A bulk donor with spin–orbit coupling along one axis, in a Zeeman field

In effective atomic units, H = ½p² + 0.2σ_yp_z − 0.2σ_z − 1/r, with Pauli matrices σ. Enclose E, the lowest level with L_z = m = 1 and odd parity under z → −z combined with σ_z, in the 3D continuum.

Bounds are rounded outwards (lower ones down, upper ones up). Gaps and percentages come from the printed numbers.

Without the attraction, H₀ has the lowest band ½p² − √((0.2p_z)² + 0.2²). At its minimum the spin lies along the field, and the energy is E₀ = −0.2.

Absorbing the coupling into a matrix gauge field costs at most 0.04/2, so the diamagnetic inequality at m = 1 gives E ≥ −0.125 − 0.02 − 0.2 = −0.345. Giving 0.41p² to the attraction puts its lowest level in this sector, n = 2, at −0.125/0.82. Then the band of H₀ − 0.41p² starts at −0.2²/0.36 − 0.18·0.2²/0.08 = −181/900. Together, E ≥ −0.35356. From above, the trial function r e^(−λr) with nℓ, spin = 2p, ↓ has ⟨H⟩ = 0.5λ² − 0.5λ + 0.2, and λ = 0.5 gives E ≤ 0.075.

To prove E ≥ ε, show that H − ε has no negative eigenvalue. For a share t of the kinetic energy, write H − ε = [t(p² + λ²)/2 − 1/r] + W. The bracket is diagonal in the Sturmians, which are Coulomb functions with the common exponent λ and ⟨1/r⟩ = 1. Its entries are tλn − 1, with n = radial nodes + ℓ + 1, so only the first few are negative. If W ≥ 0, then W ≥ WP(PWP)⁻¹PW for any projector P (Aronszajn), and with P on a few Sturmians that leaves a finite matrix. For one function φ, with w = ⟨s, Wφ⟩ on each Sturmian s, the determinant changes sign, so that one negative eigenvalue is lifted, if ⟨φ, Wφ⟩ + Σw²/(tλn − 1) < 0. Sturmians left out of a table have w = 0.

Take t = 0.8, λ = 0.45 and ε = −0.282. Then the band of H₀ − 0.4p² starts at −0.2. That is at least ε + tλ²/2 = −0.201, so W ≥ 0. For the single Sturmian φ with nℓ, spin = 2p, ↓,
  Wφ = [0.18/r + 0.18075 + 0.2σ_yp_z − 0.2σ_z]φ.
The table has each operator's element between s and φ at λ = 1. By scaling, w is their sum with the weights 0.18075/0.45 ≈ 0.40167, 0.2 and −0.2/0.45 ≈ −0.44444, plus 0.18 for s = φ.
s (nℓ, spin) | overlap | σ_yp_z | σ_z | w | tλn − 1 | w²/(tλn − 1)
2p, ↓ | 2 | 0 | −2 | 1.872 | −0.28 | −12.52
3p, ↓ | −1 | 0 | 1 | −0.8461 | 0.08 | 8.949
3d, ↑ | 0 | 1 | 0 | 0.2000 | 0.08 | 0.5000
The last column and ⟨φ, Wφ⟩ = 1.872 add up to −1.2 < 0. That lifts the bracket's only negative entry, so E ≥ −0.282.

Now P takes all Sturmians with n ≤ N. The upper bound is Rayleigh–Ritz's in the same shells, with its own λ, and both are checked in interval arithmetic.
N | functions | λ | t | lower | upper | gap/binding | seconds, given λ
2 | 1 | 0.45 | 0.8 | −0.282 | 0.08 | 5.9 | 0.009
3 | 3 | 0.4 | 0.82 | −0.2668 | −0.2583 | 0.14 | 0.01
4 | 6 | 0.45 | 0.6 | −0.26136 | −0.26082 | 0.0088 | 0.009
6 | 15 | 0.45 | 0.6 | −0.2610632 | −0.2610602 | 4.9e-5 | 0.009
8 | 28 | 0.5 | 0.48 | −0.261061585 | −0.261061557 | 4.6e-7 | 0.01
The binding energy obeys 0.061061557 ≤ E₀ − E ≤ 0.061061585, and relative gaps use its lower end. The earlier lower bounds fall short of the best upper one by 137% (diamagnetic inequality), 151% (shared kinetic energy) and 34% (one-function projection).

Perturbation theory from −1/8 adds 0.2 at first order, and −0.02 (ℓ = 2) at second order. Its total, 0.055, is above the best upper bound by 518% of the binding energy.

Keeping only the lowest angular momenta, at N = 6 and the same λ, with t searched afresh:
max ℓ | its weight in ψ at N = 8 (uncertified) | lower | upper
1 | 0.0092 | −0.276 | 0.08
2 | 0.9814 | −0.272 | −0.2583
3 | 0.0066 | −0.26122 | −0.26090
4 | 0.0028 | −0.261108 | −0.261051

The best Ritz function's moments (uncertified), with the first trial's in brackets, are ⟨1/r⟩ ≈ 0.123 (0.250), ⟨r⟩ ≈ 9.56 (5.00), ⟨σ_yp_z⟩ ≈ −0.0607 (0) and ⟨σ_z⟩ ≈ 0.968 (−1.00).

Other levels, bounded the same way:
sector | level | lower | upper | level − E ≥ | ≤
m = 0, even parity | 1 | −0.711604 | −0.711600 | −0.450543 | −0.450538
m = 0, odd parity | 1 | −0.385654 | −0.385653 | −0.124593 | −0.124591
m = 1, even parity | 1 | −0.328988 | −0.328987 | −0.067927 | −0.067925

The sector's lowest level of H + gσ_z is concave in g, and its slope is the mean ⟨σ_z⟩. So the chords between lower bounds at ±g and E ≤ −0.261061557 enclose that mean.
g | lower at g | lower at −g | mean ≥ | ≤
0.06 | −0.203927514 | −0.319649155 | 0.952 | 0.977
0.006 | −0.255257786 | −0.266878315 | 0.9672 | 0.9695
0.0006 | −0.260480602 | −0.261642698 | 0.96825 | 0.96857